Two-electron density-matrix bounds for silacyclopropenylidene (C₂H₂Si), (10e, 10o)

The model geometry is planar C2v, with these bond lengths in Å: C1–C2 1.35; each Si–C 1.83; C1–H1, C2–H2 1.09. Angle: H1–C1–C2 136°. H is the Coulomb Hamiltonian of 10 electrons in the 10 natural orbitals of a ¹A₁ CASSCF/cc-pVDZ solution, with 9 inner orbitals (5 a₁, 1 b₁, 3 b₂) kept full. This finite model is defined by its integrals in double precision, and its lower bounds say nothing about the continuum.

Orbitals (C2v labels; main atomic weights):
1 (a₁): σ(C–C, C–H); C 2p 37%, C 2s 36%
2 (b₂): σ(C–H); H 1s 45%, C 2p 35%
3 (a₁): σ(C1–C2); C 2p 80%, H 1s 17%
4 (b₁): π(C–C, Si–C); C 2p 87%, Si 3p 12%
5 (a₁): on Si; Si 3s 65%, Si 3p 32%
6 (b₁): Si 3pπ
7 (a₂): π*(C1–C2); C 2p 100%
8 (b₂): σ*(C–C, C–H); C 2s 43%, C 2p 37%
9 (a₁): σ*(C–H); H 1s 56%, C 2p 20%
10 (b₂): σ*(C–C, C–H); C 2p 55%, H 1s 35%

The determinant Φ with occupations |2222200000⟩ lies at −365.7471 hartree. E is H's lowest singlet eigenvalue, in millihartree (mEh) from there, and −E will be called the correlation energy. How closely does each positivity condition bound E, and what does it forbid?

Energy bounds are rounded outwards (lower ones down, upper ones up). The gaps and percentages that follow come from the printed numbers, and are rounded down where marked ≥.

⟨H⟩ is linear in the one- and two-electron density matrices (the moments), so its minimum under conditions that every state obeys is a lower bound, here certified in interval arithmetic. The minimizing moments are called the optimum. With annihilators a, occupations n = a†a and their total N, ⟨B†B⟩ ≥ 0 for any linear combination B of monomials aa (D), a†a† (Q) or a†a (G). For aaa (T1) or a†aa (T2), the three-electron terms cancel in ⟨B†B + BB†⟩ ≥ 0. The moments are spin-invariant, and obey the sum rules ⟨X(N − 10)⟩ = ⟨XS_z⟩ = 0 for X = 1 or a†a. So the 10 electrons form 15 singlet and 30 triplet pairs, as do the 10 holes. The 737 distinct moments fill blocks of these sizes.
operators | A₁ | A₂ | B₁ | B₂
D, Q, spin 0 | 20 | 10 | 11 | 14
D, Q, spin 1 | 10 | 10 | 11 | 14
G, spin 0 | 30 | 20 | 22 | 28
G, spin 1 | 30 | 20 | 22 | 28
T1, spin 1/2 | 88 | 77 | 78 | 87
T1, spin 3/2 | 26 | 34 | 30 | 30
T2, spin 1/2 | 268 | 232 | 236 | 264
T2, spin 3/2 | 114 | 111 | 108 | 117

H couples Φ by V = 96 mEh to a function with occupations |2222020000⟩ that lies Δ = 537 above it, so those two alone reach about Δ/2 − √(V² + Δ²/4) = −17. Full CI (4,960 ¹A₁ functions) gives a state Ψ with the leading weights |2222200000⟩ 0.919, |2222020000⟩ 0.028, |2220202000⟩ 0.017, |2211201100⟩ 0.0037, |1221201100⟩ 0.0035, |2211201001⟩ 0.0031 and occupations 1.983, 1.981, 1.978, 1.950, 1.941, 0.060, 0.050, 0.023, 0.019, 0.016. Ψ proves E ≤ −105.153 and is numerically exact, so a lower bound's gap to that is its own slack. Among cheaper upper bounds, CISD (100 functions) gives −98.3, CISDT (524 functions) gives −98.9 and CISDTQ (1,706 functions) gives −104.953.

In the ladder, Pauli caps each spin orbital at one electron. An eigenvalue is the least value of a condition's mean square over B with coefficients of norm 1, and the last column has those below −10⁻⁵ of the next two conditions, at each optimum.
conditions | E ≥ | gap | gap over −E | seconds | eigenvalues
D | −6687 | 6581.847 | 6259% | 0.2 | Q −4.0, G −20
D+Pauli | −4360 | 4254.847 | 4046% | 0.2 | Q −1.0, G −7.9
DQ | −1538 | 1432.847 | 1363% | 0.2 | G −3.9, T1 −0.50
DG | −125.01 | 19.857 | 19% | 0.4 | Q −0.040, T1 −0.039
DQG | −119.40 | 14.247 | 14% | 0.5 | T1 −0.013, T2 −0.026
DQG+T1 | −109.15 | 3.997 | 3.8% | 1.4 | T2 −0.0036
DQG+T2 | −105.494 | 0.341 | 0.32% | 8.6 | T1 −0.00009
DQG+T1+T2 | −105.476 | 0.323 | 0.31% | 9.8 | –

D alone lets orbital 2 [σ(C–H)] hold 4.76 electrons, and Pauli closes 35% of the D gap.

The D+Pauli optimum violates Q, for example on orbitals 1 [σ(C–C, C–H)] and 3 [σ(C1–C2)]. For B = a†₁↑a†₃↑, B†B = (1−n₁↑)(1−n₃↑) = 1 − n₁↑ − n₃↑ + n₁↑n₃↑ has the rounded mean 0.000 in Ψ, but −0.985 in that optimum. In all, Q closes 66% of the D+Pauli gap. Imposing this inequality alone gives E ≥ −4168, or 6.8% of the gain from Q. All of Q on these 2 orbitals gives E ≥ −3940, or 15% of that gain.

The DQ optimum violates G, for example on orbitals 1 [σ(C–C, C–H)], 3 [σ(C1–C2)] and 6 [Si 3pπ]. Take B₁ = a†₁↑a₆↑ and B₂ = a†₃↑a₆↑.
rounded mean of | Ψ | DQ
B₁†B₁ = (1−n₁↑)n₆↑ = n₆↑ − n₁↑n₆↑ | 0.000 | −0.138
B₂†B₂ = (1−n₃↑)n₆↑ = n₆↑ − n₃↑n₆↑ | 0.000 | −0.244
B₁†B₂ = −n₆↑a†₃↑a₁↑ | 0.000 | 0.686
The last column's −0.244 for B₂ is already impossible, and the cross term makes it worse. For B = B₁ − B₂, ⟨B†B⟩ = −0.138 − 0.244 − 2×0.686 = −1.754, against 0.000 in Ψ. In all, G closes 99.0% of the DQ gap. Imposing this 2×2 block alone gains next to nothing. All of G on these 3 orbitals gives E ≥ −1536, or 0.1% of the gain from G.

The DG optimum violates Q, for example on orbitals 2 [σ(C–H)], 4 [π(C–C, Si–C)] and 7 [π*(C1–C2)]. Take B₁ = a†₇↑a†₇↓, B₂ = a†₄↑a†₄↓ and B₃ = a†₂↑a†₂↓.
rounded mean of | Ψ | DG
B₁†B₁ = (1−n₇↑)(1−n₇↓) = 1 − n₇↑ − n₇↓ + n₇↑n₇↓ | 0.969 | 0.967
B₂†B₂ = (1−n₄↑)(1−n₄↓) = 1 − n₄↑ − n₄↓ + n₄↑n₄↓ | 0.018 | 0.021
B₃†B₃ = (1−n₂↑)(1−n₂↓) = 1 − n₂↑ − n₂↓ + n₂↑n₂↓ | 0.004 | 0.009
B₁†B₂ = a₇↓a₇↑a†₄↑a†₄↓ = a†₄↑a†₄↓a₇↓a₇↑ | −0.131 | −0.145
B₁†B₃ = a₇↓a₇↑a†₂↑a†₂↓ = a†₂↑a†₂↓a₇↓a₇↑ | −0.017 | −0.056
B₂†B₃ = a₄↓a₄↑a†₂↑a†₂↓ = a†₂↑a†₂↓a₄↓a₄↑ | 0.003 | −0.005
For B = B₁ + 4B₂ + 3B₃, the last column gives ⟨B†B⟩ = 0.967 + 16×0.021 + 9×0.009 − 8×0.145 − 6×0.056 − 24×0.005 = −0.232, against 0.215 in Ψ. In all, Q closes 28% of the DG gap. Imposing this 3×3 block alone gives E ≥ −124.82, or 3.4% of the gain from Q. All of Q on these 3 orbitals gives E ≥ −124.82, or 3.4% of that gain.

The DQG optimum violates T1, for example on orbitals 4 [π(C–C, Si–C)], 5 [on Si], 6 [Si 3pπ] and 7 [π*(C1–C2)]. Take B₁ = a₇↓a₇↑a₆↑, B₂ = a₆↑a₄↓a₄↑ and B₃ = a₆↑a₅↓a₅↑ (braces are anticommutators).
rounded mean of | Ψ | DQG
{B₁†, B₁} = n₆↑n₇↑n₇↓ + (1−n₆↑)(1−n₇↑)(1−n₇↓) = 1 − n₆↑ − n₇↑ − n₇↓ + n₆↑n₇↑ + n₆↑n₇↓ + n₇↑n₇↓ | 0.940 | 0.965
{B₂†, B₂} = n₄↑n₄↓n₆↑ + (1−n₄↑)(1−n₄↓)(1−n₆↑) | 0.046 | 0.022
{B₃†, B₃} = n₅↑n₅↓n₆↑ + (1−n₅↑)(1−n₅↓)(1−n₆↑) | 0.001 | 0.001
{B₁†, B₂} = [n₆↑ + (1−n₆↑)]a†₇↑a†₇↓a₄↓a₄↑ = a†₇↑a†₇↓a₄↓a₄↑ | −0.131 | −0.144
{B₁†, B₃} = [n₆↑ + (1−n₆↑)]a†₇↑a†₇↓a₅↓a₅↑ = a†₇↑a†₇↓a₅↓a₅↑ | 0.001 | 0.004
{B₂†, B₃} = [n₆↑ + (1−n₆↑)]a†₄↑a†₄↓a₅↓a₅↑ = a†₄↑a†₄↓a₅↓a₅↑ | 0.003 | 0.009
For B = B₁ + 5B₂ − 5B₃, the last column gives ⟨B†B + BB†⟩ = 0.965 + 25×0.022 + 25×0.001 − 10×0.144 − 10×0.004 − 50×0.009 = −0.390, against 0.645 in Ψ. In all, T1 closes 72% of the DQG gap. Imposing this 3×3 block alone gives E ≥ −119.00, or 3.9% of the gain from T1. All of T1 on these 4 orbitals gives E ≥ −118.18, or 12% of that gain.

The DQG optimum violates T2, for example on orbitals 5 [on Si], 6 [Si 3pπ] and 7 [π*(C1–C2)]. Take B₁ = a†₅↑a₇↑a₆↑, B₂ = a†₆↓a₇↑a₅↓ and B₃ = a†₇↓a₆↑a₅↓.
rounded mean of | Ψ | DQG
{B₁†, B₁} = (1−n₅↑)n₆↑n₇↑ + n₅↑(1−n₆↑)(1−n₇↑) = n₅↑ − n₅↑n₆↑ − n₅↑n₇↑ + n₆↑n₇↑ | 0.946 | 0.968
{B₂†, B₂} = n₅↓(1−n₆↓)n₇↑ + (1−n₅↓)n₆↓(1−n₇↑) | 0.052 | 0.031
{B₃†, B₃} = n₅↓n₆↑(1−n₇↓) + (1−n₅↓)(1−n₆↑)n₇↓ | 0.001 | −0.001
{B₁†, B₂} = [n₇↑ + (1−n₇↑)]a†₆↑a†₆↓a₅↓a₅↑ = a†₆↑a†₆↓a₅↓a₅↑ | −0.168 | −0.171
{B₁†, B₃} = −[n₆↑ + (1−n₆↑)]a†₇↑a†₇↓a₅↓a₅↑ = −a†₇↑a†₇↓a₅↓a₅↑ | −0.001 | −0.004
{B₂†, B₃} = −[n₅↓ + (1−n₅↓)]a†₇↑a†₇↓a₆↓a₆↑ = −a†₇↑a†₇↓a₆↓a₆↑ | −0.002 | −0.007
The last column's −0.001 for B₃ is already impossible, and the cross terms make it worse. For B = B₁ + 4B₂ + 4B₃, ⟨B†B + BB†⟩ = 0.968 + 16×0.031 − 16×0.001 − 8×0.171 − 8×0.004 − 32×0.007 = −0.176, against 0.378 in Ψ. In all, T2 closes 98% of the DQG gap. Imposing this 3×3 block alone gives E ≥ −119.00, or 2.9% of the gain from T2. All of T2 on these 3 orbitals gives E ≥ −118.67, or 5.2% of that gain.

The DQG+T1 optimum violates T2, for example on orbitals 5 [on Si], 6 [Si 3pπ] and 8, 10 [σ*(C–C, C–H)]. Take B₁ = a†₁₀↑a₆↑a₅↑, B₂ = a†₈↓a₆↑a₅↓ and B₃ = a†₈↑a₆↑a₅↑.
rounded mean of | Ψ | DQG+T1
{B₁†, B₁} = n₅↑n₆↑(1−n₁₀↑) + (1−n₅↑)(1−n₆↑)n₁₀↑ = n₁₀↑ + n₅↑n₆↑ − n₅↑n₁₀↑ − n₆↑n₁₀↑ | 0.00090 | 0.00128
{B₂†, B₂} = n₅↓n₆↑(1−n₈↓) + (1−n₅↓)(1−n₆↑)n₈↓ | 0.00091 | 0.00048
{B₃†, B₃} = n₅↑n₆↑(1−n₈↑) + (1−n₅↑)(1−n₆↑)n₈↑ | 0.00097 | 0.00028
{B₁†, B₂} = −[n₆↑ + (1−n₆↑)]a†₅↑a†₈↓a₁₀↑a₅↓ = −a†₅↑a†₈↓a₁₀↑a₅↓ | −0.00007 | 0.00016
{B₁†, B₃} = −[n₅↑n₆↑ − (1−n₅↑)(1−n₆↑)]a†₈↑a₁₀↑ = (1 − n₅↑ − n₆↑)a†₈↑a₁₀↑ | −0.00012 | 0.00050
{B₂†, B₃} = −[n₆↑ + (1−n₆↑)]a†₅↓a†₈↑a₈↓a₅↑ = −a†₅↓a†₈↑a₈↓a₅↑ | 0.00009 | −0.00030
For B = B₁ − B₂ − 2B₃, the last column gives ⟨B†B + BB†⟩ = 0.00128 + 0.00048 + 4×0.00028 − 2×0.00016 − 4×0.00050 − 4×0.00030 = −0.00064, against 0.00667 in Ψ. In all, T2 closes 92% of the DQG+T1 gap. Imposing this 3×3 block alone gains next to nothing. All of T2 on these 4 orbitals gains next to nothing.

The optima's moments, here and above, are uncertified. In this selection, n with no arrow counts both spins, and S is an orbital's spin.
rounded mean of | Ψ | DQG+T1+T2 | DQG+T1 | DQG | DQ
n₁ | 1.983 | 1.983 | 1.982 | 1.978 | 1.000
n₂ | 1.981 | 1.981 | 1.979 | 1.975 | 1.000
n₃ | 1.978 | 1.978 | 1.975 | 1.977 | 1.000
n₄ | 1.950 | 1.949 | 1.947 | 1.937 | 1.000
n₅ | 1.941 | 1.941 | 1.940 | 1.935 | 1.000
n₆ | 0.060 | 0.060 | 0.062 | 0.068 | 1.000
n₇ | 0.050 | 0.050 | 0.054 | 0.062 | 1.000
n₈ | 0.023 | 0.023 | 0.025 | 0.025 | 1.000
n₉ | 0.019 | 0.019 | 0.020 | 0.023 | 1.000
n₁₀ | 0.016 | 0.016 | 0.016 | 0.019 | 1.000
a†₆↑a†₆↓a₅↓a₅↑ | −0.168 | −0.168 | −0.168 | −0.171 | 0.013
a†₇↑a†₇↓a₄↓a₄↑ | −0.131 | −0.131 | −0.133 | −0.144 | −0.008
a†₉↑a†₉↓a₂↓a₂↑ | −0.043 | −0.043 | −0.041 | −0.045 | −0.183
S₄·S₇ | −0.007 | −0.007 | −0.007 | −0.006 | 0.002

So −105.476 ≤ E ≤ −105.153. CISD provably holds at least 98.3/119.40 ≥ 82.3% of the correlation energy by DQG, and 98.3/105.476 ≥ 93.1% by DQG+T1+T2.